Lower bounds from spin-reflection positivity for an acyclic C₁₂H₁₄ non-Kekulé diradical in the Pariser–Parr–Pople model

The molecule is C₁₂H₁₄, with the SMILES [CH2]C(=C)C(C=C)=C([CH2])C(=C)C=C. Its 12 carbons, numbered in that order, have one π orbital each, and the 11 bonds are 1–2–3, 4–5–6, 7–8, 9–10, 11–12, 2–4, 4–7, 7–9 and 9–11. The Hamiltonian is H = −t Σ hᵢⱼ + U Σ nᵢ↑nᵢ↓ + Σ Vᵢⱼ(nᵢ − 1)(nⱼ − 1), where hᵢⱼ = Σσ (c†ᵢσ cⱼσ + h.c.) hops along a bond. Here t = 2.4 eV and U = 11.26 eV. The geometry is idealized as flat, with bonds of 1.4 Å and 120° angles; 1–2–4–5, 7–4–5–6, 2–4–7–9, 4–7–9–11 and 7–9–11–12 are trans. The last sum has each pair of atoms once. At r Å apart, Vᵢⱼ is Ohno's form U/√(1 + (Ur/14.4)²) rounded to 0.01 eV, which at the shortest distances gives 7.59 eV at 1.40 Å, 5.25 eV at 2.425 Å and 4.68 eV at 2.80 Å.

E(M) is the lowest energy of this finite lattice model with 12 π electrons and Sᶻ = M, that is, with total spin at least M. We certify these energies and the spin gap.

Bounds are rounded outwards (lower ones down, upper ones up), unless marked ≈. Differences and percentages come from the printed numbers, and errors marked < are rounded up.

Atoms 1, 3, 4, 6, 8, 9 and 12 form one sublattice, against five in the other, and we start from half the difference, M = 1. Exchange particles and holes for the down spins, with a sign on one sublattice. A state becomes a 792×792 matrix W, indexed by the occupations a of seven up electrons and b of seven down holes. H acts as L(W) = TW + WT + D∘W, where T is the spinless hopping, ∘ multiplies entries, and D(a, b) = ½Σᵢⱼ Vᵢⱼ(aᵢ − bᵢ)(aⱼ − bⱼ) with Vᵢᵢ = 11.26 eV. Moving one electron from atom 1 to 2 costs D = 11.26 − 7.59 = 3.67 eV. The matrix V has no eigenvalue below 1.69 eV, so the cross term −a·Vb is minus a Gram matrix.

Replacing a Hermitian W by |W| can't raise that term and changes no other, so some lowest state has W₀ ⪰ 0 (Lieb). If W ≻ 0 and L(W) ⪰ eW, then E(1) tr(W₀W) = tr(W₀L(W)) ≥ e tr(W₀W). This matrix form of Barta's bound needs only 792×792 factorizations for 627,264 amplitudes. The Hückel levels are ±5.418, ±4.237, ±2.931, ±2.400, ±1.305 and 0 (twice) eV. W = 1 has L(W) = 2T, so the lowest seven give e ≈ 2×(−16.291) = −32.582 eV. The best determinant found gives −21.65100 eV and a converged Lanczos vector −23.12372 eV. Errors below are measured from the latter, as shares of the correlation energy between the two, 1.47272 eV.

The matrix exp(−βT) is a projected spin-density-wave state, and multiplying its entries by exp(−gD), a Jastrow factor, keeps it positive (β and g are in 1/eV). With tr W² = 1 and δ = 10⁻⁷ added to the diagonal, the largest e and the Rayleigh quotient bracket E(1) (a dash is below −100):

β | g = 0 | g = 0.02 | g = 0.05 | g = 0.07 | g = 0.1
0.3 | [−33.0, −20.2] | [−25.7, −20.0] | [−25.0, −19.4] | [−25.3, −18.9] | [−25.9, −18.0]
0.5 | [–, −21.4] | [−69, −21.7] | [−26.5, −21.7] | [−24.2, −21.6] | [−24.8, −21.2]
0.7 | [–, −21.4] | [–, −21.9] | [−41, −22.33] | [−26.4, −22.40] | [−24.9, −22.25]
1.5 | [–, −20.9] | [–, −21.7] | [−68, −22.47] | [−48, −22.75] | [−36, −22.89]
3 | [–, −20.8] | [–, −21.6] | [–, −22.42] | [−92, −22.73] | [−83, −22.91]
10 | [–, −20.8] | [–, −21.6] | [–, −22.41] | [–, −22.72] | [–, −22.90]

The best lower bound here, at β = 0.5 and g = 0.07, errs by 73%, and the best upper bound, at β = 3 and g = 0.1, by 15%. The latter state's own lower bound is worse than that of W = 1. Lanczos vectors grown from W = 1 needn't be positive, so δ is tuned for their lower bounds.

steps | least eigenvalue of W | δ | E(1) ≥ | error | E(1) ≤ | error
4 | −0.04 | 0.1 | −27.63 | 306% | −18.282 | 329%
8 | −0.01 | 0.1 | −24.64 | 103% | −22.200 | 63%
12 | −0.02 | 0.3 | −27.82 | 319% | −22.957 | 11%
16 | −0.01 | 0.1 | −28.52 | 366% | −23.110 | 0.93%
24 | −2×10⁻⁴ | 0.001 | −25.49 | 161% | −23.12361 | 0.0075%
32 | −10⁻⁵ | 10⁻⁴ | −24.14 | 69% | −23.12372 | <0.0007%

After 108 Lanczos steps, W's eigenvalues begin 0.912, 0.214, 0.178, 0.151 and 0.137, and 30 of the 792 are below 10⁻⁷. With δ = 10⁻⁹ it proves −23.12374 ≤ E(1) ≤ −23.12372 eV, in 5.7 s. Other sectors go the same way.

M | size of W | free electrons | E(M) ≥ | E(M) ≤ | E(M) − E(M − 1)
0 | 924 | −32.582 | −23.1238 | −23.1237 | –
1 | 792 | −32.582 | −23.1238 | −23.1237 | [−0.0001, 0.0001]
2 | 495 | −29.972 | −21.1916 | −21.1915 | [1.9321, 1.9323]
3 | 220 | −25.172 | −17.6788 | −17.6787 | [3.5127, 3.5129]
4 | 66 | −19.310 | −13.5191 | −13.5190 | [4.1596, 4.1598]
5 | 12 | −10.836 | −7.4309 | −7.4308 | [6.0881, 6.0883]
6 | 1 | 0.000 | 0.0000 | 0.0000 | [7.4308, 7.4309]

So E(1) belongs to a triplet, no state lies more than 0.0001 eV below it, and the lowest state of higher spin is 1.9321 to 1.9323 eV above it, against 2.610 eV for free electrons.